Uncertainty principles compared for a three-term power-law potential in four dimensions

(a) A particle in four dimensions has H = −∇² + V with V = r⁴/4 − 2r² − 6/r (ħ²/2m = 1). E₀ is its lowest energy with angular momentum ℓ = 3. Find which inequalities for the kinetic energy T bound E₀, and how well.
(b) As in (a), with V = r⁴ − 2r² − 6/r.

Bounds are rounded outwards (lower ones down, upper ones up). Gaps and percentages come from the rounded numbers as printed.

(a) Writing ψ = r³Yf(r), with Y a spherical harmonic, makes f a radial function in 10 dimensions, with ∇²f = f″ + 9f′/r and weight r⁹.

The radial field r^q has divergence (q + 9)r^(q − 1), so Cauchy–Schwarz gives 4T⟨r^(2q)⟩ ≥ (q + 9)²⟨r^(q − 1)⟩². The power means ⟨r^k⟩^(1/k) grow with k.

Hardy, q = −1. T ≥ 16⟨1/r²⟩, so H ≥ U = r⁴/4 − 2r² − 6/r + 16/r², and
  r²(U + 33/10) = r⁶/4 − 2r⁴ + 33r²/10 − 6r + 16 = r(r − 11/5)²(r³/4 + 11r²/10 + 163r/100 + 231/125) + (1771/500)(r − 17/8)² + 5459r/50000 + 181/32000 ≥ 0
gives E₀ ≥ −33/10 = −3.3.

Coulomb, q = 0. With s = 1/⟨1/r⟩, T ≥ 81/(4s²). But ⟨r²⟩ ≥ s² points the wrong way for −2r², so the minimum of s⁴/4 − 2s² − 6/s + 81/(4s²), about −2.384, is not shown to be a bound.

Heisenberg, q = 1. With s = √⟨r²⟩, T ≥ 25/s². But ⟨1/r⟩ ≥ 1/s points the wrong way for −6/r, so the minimum of s⁴/4 − 2s² − 6/s + 25/s², about −1.467, is not shown to be a bound.

Sharing T. A share α holds off the attraction, as αT − 6⟨1/r⟩ ≥ −4/(9α) by q = 0, and the rest uses q = 1, with s = √⟨r²⟩ and T ≥ 25/s². The best share is near 0.31. For α = 1/3 the rest is at least F = s⁴/4 − 2s² + 50/(3s²), and
  s²(F + 11/25) = s⁶/4 − 2s⁴ + 11s²/25 + 50/3 = (s² − 26/5)²(s²/4 + 27/50) + (3/50)(s² − 88/15)² ≥ 0
gives E₀ ≥ −4/3 − 11/25 = −133/75 > −1.78.

Upper bound. The mean energy of any trial state is at least E₀. The state f = e^(−a²r²/2) has ⟨rⁿ⁺²⟩/⟨rⁿ⟩ = (n + 10)/(2a²) and ⟨r⟩ = 315√π/(256a), and kinetic energy 5a². So ⟨H⟩ = 5a² + 15/(2a⁴) − 10/a² − 105√π·a/64, which has a minimum near a = 1.03, and a = 1 gives E₀ ≤ 5 + 15/2 − 10 − 105√π/64 = 5/2 − 105√π/64 < −0.40.

A more flexible state does better. Take f = (1 − r/4)φ with φ = r⁷ e^(−5r), so that f′/φ = 5r/4 − 7 + 7/r. Averaging over the normalized φ², ⟨rⁿ⁺¹⟩/⟨rⁿ⟩ = (n + 24)/10, so ⟨1/r²⟩ = 50/253, ⟨1/r⟩ = 10/23, ⟨r⟩ = 12/5, ⟨r²⟩ = 6, ⟨r³⟩ = 78/5, ⟨r⁴⟩ = 1053/25, ⟨r⁵⟩ = 14742/125 and ⟨r⁶⟩ = 213759/625. Then
  norm = ⟨r²/16 − r/2 + 1⟩ = 3/8 − 6/5 + 1 = 7/40
  kinetic = ⟨25r²/16 − 35r/2 + 133/2 − 98/r + 49/r²⟩ = 75/8 − 42 + 133/2 − 980/23 + 2450/253 = 1923/2024
  potential = ⟨r⁶/64 − r⁵/8 + r⁴/8 + r³ − 2r² − 3r/8 + 3 − 6/r⟩ = 213759/40000 − 7371/500 + 1053/200 + 78/5 − 12 − 9/10 + 3 − 60/23 = −958383/920000
and E₀ ≤ (1923/2024 − 958383/920000)/(7/40) < −0.52.

So −1.78 ≤ E₀ ≤ −0.52, a gap of 24% of the kinetic energy (5.25). Numerically (uncertified) E₀ ≈ −0.608. On the same scale the lower bounds −3.30 and −1.78 miss it by 51% and 22%, and the upper bounds −0.40 and −0.52 by 4.0% and 1.7%.

(b) Hardy, q = −1. T ≥ 16⟨1/r²⟩, so H ≥ U = r⁴ − 2r² − 6/r + 16/r², and
  r²(U − 29/8) = r⁶ − 2r⁴ − 29r²/8 − 6r + 16 = (r − 3/2)²(r⁴ + 3r³ + 19r²/4 + 15r/2 + 47/28) + (729/112)(r − 37/27)² ≥ 0
gives E₀ ≥ 29/8 > 3.62.

Coulomb, q = 0. With s = 1/⟨1/r⟩, T ≥ 81/(4s²). But ⟨r²⟩ ≥ s² points the wrong way for −2r², so the minimum of s⁴ − 2s² − 6/s + 81/(4s²), about 5.524, is not shown to be a bound.

Heisenberg, q = 1. With s = √⟨r²⟩, T ≥ 25/s². But ⟨1/r⟩ ≥ 1/s points the wrong way for −6/r, so the minimum of s⁴ − 2s² − 6/s + 25/s², about 7.449, is not shown to be a bound.

Sharing T. A share α holds off the attraction, as αT − 6⟨1/r⟩ ≥ −4/(9α) by q = 0, and the rest uses q = 1, with s = √⟨r²⟩ and T ≥ 25/s². The best share is near 0.21. For α = 1/4 the rest is at least F = s⁴ − 2s² + 75/(4s²), and
  s²(F − 35/4) = s⁶ − 2s⁴ − 35s²/4 + 75/4 = (s² − 5/2)²(s² + 3) ≥ 0
gives E₀ ≥ −16/9 + 35/4 = 251/36 > 6.97.

Upper bound. The state f = e^(−a²r²/2) has ⟨rⁿ⁺²⟩/⟨rⁿ⟩ = (n + 10)/(2a²) and ⟨r⟩ = 315√π/(256a), and kinetic energy 5a². So ⟨H⟩ = 5a² + 30/a⁴ − 10/a² − 105√π·a/64, which has a minimum near a = 1.46, and a = 22/15 gives E₀ ≤ 484/45 + 759375/117128 − 1125/242 − 77√π/32 < 8.33.

So 6.97 ≤ E₀ ≤ 8.33, a gap of 13% of the kinetic energy (10.6). Numerically (uncertified) E₀ ≈ 8.247. On the same scale the lower bounds 3.62 and 6.97 miss it by 44% and 12%, and the upper by 0.78%.